Pairing of 8 active electrons in shells of a circular disc: quasi-spin bounds

Above five frozen levels, the model keeps four levels at ε = 0, 0.9, 2.2, 2.6 (in model units), with room for Ω = 2, 2, 2, 1 time-reversed pairs. All 8 electrons are paired (seniority 0). With p_j pairs in level j, and S₊ = Σ S_j₊ creating a pair in any state,
H = 1.8 p₂ + 4.4 p₃ + 5.2 p₄ − G S₊S₋, G = 0.4.
Bound the lowest energy E in this sector.

Bounds are rounded outwards (lower ones down, upper ones up), and the terms that go into them to the safe side. Gaps come from the printed numbers, unless stated otherwise.

The levels are quasi-spins 1, 1, 1, 1/2, with S_j₊S_j₋ = p_j(Ω_j − p_j + 1). The Fermi sea p = (2, 2, 0, 0) gives E ≤ 3.6 − 0.4·(2·1 + 2·1) = 2. The total quasi-spin is ≤ 7/2, so its Casimir gives S₊S₋ ≤ 4·4 = 16 and E ≥ 3.6 − 0.4·16 = −2.8. The state φ that attains 16 fills each level to 4/7, and has energy (4/7)·17.6 − 6.4 ≤ 3.658.

Cauchy–Schwarz. Here the hole ordering S₊S₋ = S₋S₊ + 1 does better. With weights w = 0.17, 0.28, 0.32, 0.23 of sum 1, S₋S₊ ≤ Σ S_j₋S_j₊/w_j, so H ≥ Σ f_j(p_j) − 0.4 with convex f_j:
f₁ = −(0.4/0.17)(p + 1)(2 − p), increments 0, 4.706
f₂ = 1.8 p − (0.4/0.28)(p + 1)(2 − p), increments 1.800, 4.657
f₃ = 4.4 p − (0.4/0.32)(p + 1)(2 − p), increments 4.400, 6.900
f₄ = 5.2 p − (0.4/0.23)(p + 1)(1 − p), increments 6.939
The 4 smallest increments end at 4.657 (next: 4.706) and give p = (1, 2, 1, 0), so E ≥ −4.7059 + 3.6 + 1.9 − 1.7392 − 0.4 ≥ −1.346.

Pair vibrations (RPA). Close the lowest two levels, with four pairs and energy 3.6. Let b = S_j₋/√Ω_j above and S_j₊/√Ω_j below. Then b†b is at most the number of excitations and [b, b†] ≤ 1, so Bogoliubov's sum of squares for true bosons, if stable, still bounds H from below. Give the bosons the coupling 0.23, and bound the other 0.17 of G by the Casimir. The modes solve
2/z + 2/(z − 1.8) + 2/(4.4 − z) + 1/(5.2 − z) = 1/0.23.
At z = 2.827 the left side is at most 0.70747 + 1.94742 + 1.27146 + 0.42141 < 1/0.23, so this chemical potential is stable, and the roots below that are ≤ 0.395 and 2.827. Their shifts from the closed levels give the zero-point energy, so E ≥ 3.6 − (0.395 − 0) − (2.827 − 1.8) − 0.17·16 ≥ −0.542.

Barta. No off-diagonal element of H is positive, so E is at least the least local energy Hψ/ψ of any ψ > 0. With the amplitude Π x_j^p_j on each placement of the 4 pairs, Hψ/ψ = Σ 2ε_j p_j − G[4 + (Σ p_j/x_j)(Σ (Ω_j − p_j) x_j)]. For x = 1, 0.72, 0.27, 0.27, the five lowest of the 13 fillings p and the highest are
(2, 2, 0, 0): 3.6 − 0.4·(4 + (43/9)·0.81) ≥ 0.452
(1, 0, 2, 1): 14 − 0.4·(4 + 12.1112·2.44) ≥ 0.579
(0, 1, 2, 1): 15.8 − 0.4·(4 + 12.5·2.72) ≥ 0.600
(2, 0, 2, 0): 8.8 − 0.4·(4 + 9.4075·1.71) ≥ 0.765
(2, 1, 1, 0): 6.2 − 0.4·(4 + 7.0926·1.26) ≥ 1.025
(1, 2, 0, 1): 8.8 − 0.4·(4 + 7.4815·1.54) ≥ 2.591
So E ≥ 0.452.

Two-level pieces. Write H as a sum of three pieces, each with one step of the spectrum and a share of G, so that E is at least the sum of their minima. With q pairs above level k, a piece is tridiagonal in q, for two quasi-spins that Perron–Frobenius makes maximal.
k | piece | quasi-spins | q | lowest ≥
1 | 1.8 q − 0.068 S₊S₋ | 1, 5/2 | 2 to 4 | 2.8727
2 | 2.6 q − 0.328 S₊S₋ | 2, 3/2 | 0 to 3 | −2.3036
3 | 0.8 q − 0.004 S₊S₋ | 3, 1/2 | 0 to 1 | −0.0483
Piece 1 has diagonal (2.92, 4.652, 6.656) and off-diagonal −0.068·(√18, 4). Shifted by −2.8727, its pivots are 0.0473, 0.0196, 0.016 > 0.
Piece 2 has diagonal (−1.312, −0.352, 1.92, 5.504) and off-diagonal −0.328·(√12, √24, √18). Shifted by 2.3036, its pivots are 0.992, 0.650, 0.249, 0.036 > 0.
Piece 3 has diagonal (−0.048, 0.748) and off-diagonal −0.004·(√12). Shifted by 0.0483, its pivots are 0.000300, 0.16 > 0.
Summing all three, E ≥ 0.520.

The projected BCS state (S₁₊ + 0.63 S₂₊ + 0.19 S₃₊ + 0.15 S₄₊)⁴|0⟩/4! has a squared norm of about 0.271, the t⁴ coefficient of (1 + t)² (1 + 0.3969 t)² (1 + 0.0361 t)² (1 + 0.0225 t). It has ⟨p⟩ ≈ 1.87, 1.68, 0.339, 0.109 and, from unrounded values, Σ 2ε_j⟨p_j⟩ ≤ 5.08885 and ⟨S₊S₋⟩ ≥ 10.25549, so E ≤ 5.08885 − 0.4·10.25549 ≤ 0.9867. Barta's least and greatest local energies Hψ/ψ for a converged ψ > 0 (13 components, 10 ms) give 0.9710 ≤ E ≤ 0.9711, with ⟨p⟩ ≈ 1.87, 1.69, 0.333, 0.110. That upper bound is a gain of 1.0289 on the sea, of which this projected state misses 1.5%.

The column G = 0.4 gives the gap from each lower bound above to 0.9711, as a share of that gain. The other two use their own gains, and retuned, unrounded bounds.
method | G = 0.1 | G = 0.4 | G = 1.6 | time
Casimir | 2905% | 367% | 43% | <1 ms
Cauchy–Schwarz | 812% | 225% | 74% | 50 ms
bosons | 9.8% | 147% | 26% | 0.1 s
Barta | 156% | 50% | 2.2% | 30 ms
two-level pieces | 43% | 44% | 2.1% | 40 ms